An electron around a charged core in a spherical shell with a Robin wall: local-energy bounds

In effective atomic units, H = −½∇² + 1/r acts in the 3D continuum region 0.5 < r < 1.5, with ∂ψ/∂r = ψ at r = 0.5 and ψ = 0 at r = 1.5. Bound E, the lowest level with ℓ = 0, from both sides. Levels are counted within that sector.

Bounds, including intermediate ones, are rounded outwards (lower ones down, upper ones up). Gaps and shortfalls come from the printed numbers.

Since 1/r ≥ 2/3, and the lowest level without it is at least 3.015, E ≥ 3.681.

Put r = 0.5 + x and write the radial function as f(x)/r. On 0 < x < 1,
  Hf = [−(1 + 2x)f″ + 4f]/(2 + 4x).
The boundary conditions are f′(0) = 3f(0) and f(1) = 0. If f > 0 inside, E lies between the extremes of the local energy e = Hf/f (Barta). For e to stay finite, f needs f″(1) = 0.

For f = a₀ + a₁x + a₂x² + a₃x³ that means 3a₀ − a₁ = 0, a₀ + a₁ + a₂ + a₃ = 0 and a₂ + 3a₃ = 0, so f = 1 + 3x − 6x² + 2x³ = (1 − x)(1 + 4x − 2x²). Then e = (8 + 20x − 4x²)/(1 + 6x + 6x² − 4x³), which is least at x = 1 and greatest at x = 0, so 8/3 ≤ E ≤ 8.

Degree 4 allows:
  f = (1 − x)(1 + 4x + x² − 2x³) = 1 + 3x − 3x² − 3x³ + 2x⁴,
  f′ = 3 − 6x − 9x² + 8x³,
  f″ = −6 − 18x + 24x²,
  (2 + 4x)·Hf = 10 + 42x − 60x³ + 8x⁴,
  e = (5 + 26x + 26x² − 4x³)/(1 + 6x + 9x² − 4x⁴).
Expand both polynomials in x^j(1 − x)^(4 − j):
j | numerator | denominator | ratio
0 | 5 | 1 | 5.00
1 | 46 | 10 | 4.60
2 | 134 | 33 | 4.06
3 | 146 | 40 | 3.65
4 | 53 | 12 | 4.42
The denominators are positive, so f has no other zero and e is a weighted mean of the ratios. Rows 3 and 0 prove 3.65 ≤ E ≤ 5.00. Subdivision sharpens that to 3.97 ≤ E ≤ 5.00, with e least near x = 0.60.

Degree 8 does better:
  f = (1 − x)(45 + 180x + 81x² − 78x³ − 69x⁴ + 26x⁵ + 11x⁶ − 4x⁷) = 45 + 135x − 99x² − 159x³ + 9x⁴ + 95x⁵ − 15x⁶ − 15x⁷ + 4x⁸,
  f′ = 135 − 198x − 477x² + 36x³ + 475x⁴ − 90x⁵ − 105x⁶ + 32x⁷,
  f″ = −198 − 954x + 108x² + 1900x³ − 450x⁴ − 630x⁵ + 224x⁶,
  (2 + 4x)·Hf = 378 + 1890x + 1404x² − 2752x³ − 3314x⁴ + 1910x⁵ + 976x⁶ − 508x⁷ + 16x⁸,
  e = (189 + 1134x + 1836x² + 460x³ − 1197x⁴ − 242x⁵ + 246x⁶ − 8x⁷)/(45 + 270x + 441x² + 84x³ − 225x⁴ − 112x⁵ + 63x⁶ + 18x⁷ − 8x⁸).
Expand both polynomials in x^j(1 − x)^(8 − j):
j | numerator | denominator | ratio
0 | 189 | 45 | 4.20000
1 | 2646 | 630 | 4.20000
2 | 15066 | 3591 | 4.19549
3 | 45874 | 10920 | 4.20092
4 | 81563 | 19410 | 4.20211
5 | 86564 | 20618 | 4.19847
6 | 53584 | 12762 | 4.19871
7 | 17736 | 4224 | 4.19886
8 | 2418 | 576 | 4.19792
Rows 2 and 4, rounded outwards, prove 4.19548 ≤ E ≤ 4.20212. Subdivision sharpens that to 4.19791 ≤ E ≤ 4.20000, with e least at x = 1.

The next level in the sector is Δ ≈ 10.7 higher. Polynomials fitted to flatten e about a numerical solution's energy, checked exactly, give:
degree | lower | upper | gap/Δ | seconds
5 | 4.06 | 4.35 | 0.027 | 0.01
7 | 4.1974 | 4.2014 | 3.7e-4 | 0.01
9 | 4.19930 | 4.19947 | 1.6e-5 | 0.01
11 | 4.1993791 | 4.1993880 | 8.3e-7 | 0.02

At E ≈ 4.1994 the eigenfunction's series begins 1 + 3x − 2.20x² − 3.53x³ + 0.140x⁴ + 2.46x⁵, and f/45 begins 1 + 3x − 2.2x² − 3.53x³ + 0.2x⁴ + 2.11x⁵. The printed f of degree 8 has ⟨r⟩ ≈ 0.9000, against 0.9000 for the eigenfunction (both uncertified). Its bounds are 2.0e-4 Δ apart, while its mean energy agrees with E to 1e-8 Δ. The comparison bound falls short of the best upper bound by 0.048 Δ (potential's minimum).

The sector's lowest level of H + g/r is concave in g, with slope ⟨1/r⟩. Local-energy bounds put it above 4.31699 at g = 0.1, above 4.08162 at g = −0.1 and below 4.19939 at g = 0. The two chords give 1.1760 ≤ ⟨1/r⟩ ≤ 1.1777.